Boundary terms in a cluster bound for the Kondo lattice model on the ladder with unequal legs at n = 1

Spin-½ electrons move on an infinite one-dimensional lattice with sites A and B in each cell. Each site i also has a localized spin ½, labelled i′. Each cell's bonds, with the far end's cell offset in brackets, are of three types:
  α (one leg): A–A(1), with t = 1
  β (the other leg): B–B(1), with t = 0.3
  γ (rungs): A–B, with t = 0.5
Each site has three bonds.

  H = −Σ_bonds t T_ij + Σ_sites J_K S_i·S_i′,

with T_ij = Σ_σ (c†_iσ c_jσ + h.c.) and S_i the spin at i. Here J_K = −2. There is n = 1 electron per site, and e is the ground-state energy per site.

Take the clusters I = A0 B0 A1 and II = A0 B0 B1, with sites numbered 1 to 3 in that order. Sites are named by position, so B1 is site B of cell 1. Which equalities between the means of equivalent operators raise their lower bound on e most, starting from equal weights?

Bounds are rounded outwards (lower ones down, upper ones up), and a tiny safety margin can shift even round values. Gaps and percentages come from the printed numbers.

Averaging a ground state over the lattice's symmetries keeps its energy and gives equivalent terms equal means. So if a cluster operator h has the same total coefficient, for each type of term, as one cell of H, then 2e = ⟨h⟩, which is at least the lowest level λ of h over all sectors of particle number and Sᶻ. Particle–hole symmetry makes a chemical potential unnecessary. A cluster's means refer to the lowest state of h, or to a mixture if there are several. Cluster I has the bonds α 13, γ 12. Cluster II has the bonds β 23, γ 12. Equal weights on all their symmetric copies give
  h on I = −T_13 − 0.25 T_12 − (2/3)(S_1·S_1′ + S_2·S_2′ + S_3·S_3′),
  h on II = −0.3 T_23 − 0.25 T_12 − (2/3)(S_1·S_1′ + S_2·S_2′ + S_3·S_3′),
and, adding the two λ, e ≥ −1.6627. The largest sector has 56 states. Some of the means that should agree are (uncertified)
  S_1·S_1′ in I 0.077, S_3·S_3′ in I 0.083, S_1·S_1′ in II 0.193;
  S_2·S_2′ in I 0.239, S_2·S_2′ in II 0.124, S_3·S_3′ in II 0.169;
  T_12 in I 0.442, T_12 in II 1.160.

Upper bounds come from trial states. Uncorrelated sites, filled at random so as to minimize just the on-site terms, have energy −0.5. A Fermi sea among frozen local spins (hardly any net spin) gives e ≤ −1.0977. Matrix-product states of bond dimension 16, 40 and 100 give e ≤ −1.0677, −1.1098 and −1.1137. A gap is the distance from a lower bound to −1.1137, relative to the energy −0.5 + 1.1137 = 0.6137 gained over the uncorrelated sites.

If operators F and G are equivalent in the lattice, a multiple of F − G may be added to h, and the best one forces ⟨F⟩ = ⟨G⟩. We write q_i = n_i − 1, P_ij = c†_i↑ c†_i↓ c_j↓ c_j↑ + h.c., X_ij = Σ_σ (c†_iσ c_jσ + h.c.)(n_i,−σ − ½), Y_ij = Σ_σ (c†_iσ c_jσ + h.c.)(n_i,−σ − n_j,−σ)² and S_ij = ½ c†_i σ c_j + h.c. (σ being the Pauli matrices). For the five types of operator whose means disagree most, among simple ones on up to three orbitals, imposing just the most violated relation gives
  T_12 in II − T_12 in I, with mean 0.718: e ≥ −1.6414;
  Y_12 in II − Y_12 in I, with mean 0.700: e ≥ −1.6403;
  q_2² in II − q_2² in I, with mean 0.366: e ≥ −1.6337;
  q_1² in I − q_1² in II, with mean 0.267: e ≥ −1.6384;
  S_1·S_2′ in I − S_1·S_2′ in II, with mean 0.258: e ≥ −1.6525.
Each step below makes such trials and keeps the best, reoptimizing all coefficients. An arrow is a translation, and ~ another symmetry.
step | F | G | their sites | ⟨F⟩, ⟨G⟩ before | both after | lower bound | its rise as a share of the starting gap
1 | q_2² in II | q_2² in I | B0 → B0 | 0.410, 0.044 | 0.351 | −1.6337 | 5.3%
2 | q_1² in I | q_1² in II | A0 → A0 | 0.477, 0.184 | 0.444 | −1.6055 | 5.1%
3 | T_12 in II | T_12 in I | A0 B0 → A0 B0 | 1.248, 0.471 | 0.694 | −1.5831 | 4.1%
4 | X_23 in I | X_31 in II | B0 A1 ~ B1 A0 | 0.128, 0.006 | 0.070 | −1.5803 | 0.5%
5 | S_1·S_2′ in I | S_1·S_2′ in II | A0 B0 → A0 B0 | −0.029, −0.156 | −0.046 | −1.5779 | 0.4%
6 | S_1′·S_2 in II | S_1′·S_2 in I | A0 B0 → A0 B0 | −0.020, −0.188 | −0.064 | −1.5753 | 0.5%
7 | S_1·S_1′ in II | S_1·S_1′ in I | A0 → A0 | 0.134, 0.080 | 0.097 | −1.5619 | 2.4%
8 | q_2² in II | q_3² in II | B0 → B1 | 0.362, 0.315 | 0.359 | −1.5587 | 0.6%
9 | P_23 in I | P_13 in II | B0 A1 ~ A0 B1 | −0.006, −0.049 | −0.012 | −1.5573 | 0.3%
10 | S_1′·S_2′ in I | S_1′·S_2′ in II | A0 B0 → A0 B0 | −0.159, −0.322 | −0.219 | −1.5567 | 0.1%
11 | S_3′·S_13 in II | S_2′·S_23 in I | B1 A0 ~ B0 A1 | −0.013, −0.050 | −0.048 | −1.5557 | 0.2%
12 | q_2 q_3 in I | q_1 q_3 in II | B0 A1 ~ A0 B1 | −0.005, −0.043 | −0.012 | −1.5552 | 0.1%
13 | q_3² S_2·S_3′ in II | q_2² S_2′·S_3 in II | B1 B0 ~ B0 B1 | 0.007, −0.013 | −0.006 | −1.5536 | 0.3%
14 | S_1·S_3 in II | S_2·S_3 in I | A0 B1 ~ B0 A1 | 0.055, 0.026 | 0.030 | −1.5527 | 0.2%
15 | P_12 in II | P_12 in I | A0 B0 → A0 B0 | 0.055, 0.038 | 0.041 | −1.5524 | 0.1%

Steps 1, 2, 4, 5, 6, 8, 9, 10, 11, 12, 13, 14 and 15 bring in operators that h did not contain. Rounded to three decimals, the final certificate adds to h
  0.096(q_2² in II − q_2² in I) − 0.003(q_1² in I − q_1² in II) + 0.105(T_12 in II − T_12 in I) + 0.113(X_23 in I − X_31 in II) + 0.035(S_1·S_2′ in I − S_1·S_2′ in II) + 0.061(S_1′·S_2 in II − S_1′·S_2 in I) + 0.652(S_1·S_1′ in II − S_1·S_1′ in I) + 0.2(q_2² in II − q_3² in II) + 0.108(P_23 in I − P_13 in II) + 0.016(S_1′·S_2′ in I − S_1′·S_2′ in II) + 0.16(S_3′·S_13 in II − S_2′·S_23 in I) + 0.04(q_2 q_3 in I − q_1 q_3 in II) + 0.334(q_3² S_2·S_3′ in II − q_2² S_2′·S_3 in II) + 0.107(S_1·S_3 in II − S_2·S_3 in I) + 0.072(P_12 in II − P_12 in I).
With 0, 1, 2, … electrons the lowest levels are about −0.07, −1.41, −2.367, −2.367, −2.367, −1.41, −0.07 on I; 0.05, −0.707, −0.737, −0.737, −0.737, −0.707, 0.05 on II. The proved minima give e ≥ [−2.3675 − 0.7372]/2 ≥ −1.5524.

Optimizing the weights of H's terms imposes 5 relations and gives −1.5664. Whole families (on any orbitals, primed or not) add to that:
family | more relations | lower bound | share of that gap closed
+ q_k² S_i·S_j | 18 | −1.5626 | 0.8%
+ X_ij | 2 | −1.5626 | 0.8%
+ S_i·S_j | 10 | −1.5630 | 0.8%
+ S_k·S_ij | 2 | −1.5646 | 0.4%
+ q_i² | 4 | −1.5651 | 0.3%
+ Y_ij | 1 | −1.5659 | 0.1%
+ the families on up to two orbitals together | 23 | −1.5527 | 3.0%
+ the families on up to three orbitals together | 43 | −1.5471 | 4.3%
The single families' largest mismatches at the optimized weights are q_1² S_1′·S_2 in II 0.005 against q_1² S_1′·S_2 in I −0.095; X_23 in I 0.222 against X_31 in II 0.021; S_1·S_2′ in I −0.014 against S_1·S_2′ in II −0.218; S_3′·S_13 in II −0.023 against S_2′·S_23 in I −0.116; q_1² in I 0.456 against q_1² in II 0.096; Y_12 in II 0.491 against Y_12 in I 0.421.
The families P_ij, q_i q_j and q_i² q_j², with six relations in all, gain next to nothing alone and have no row. The last row took 0.7 s from a warm start, and the 15 chosen relations reach 95% of its gain over their starting point.

The gap 0.4334 of the best bound splits among the terms of H by the difference of their uncertified means:
term | coefficient per site | mean in the bound | in the best trial state | part of the gap
S_i·S_i′ on A | −1 | 0.0981 | 0.1229 | −0.025
S_i·S_i′ on B | −1 | 0.1485 | 0.1937 | −0.045
T_ij on α bonds | −0.5 | 1.8162 | 1.0974 | 0.359
T_ij on β bonds | −0.15 | 1.5957 | 0.7053 | 0.134
T_ij on γ bonds | −0.25 | 0.6122 | 0.5703 | 0.010

Result: −1.5471 ≤ e ≤ −1.1137, a gap of 71%. The lower bound comes from adding the families on up to three orbitals together, by a separate certificate that is not shown. The best mean-field energy found, −1.0977, is too high by 0.0160 to 0.4494.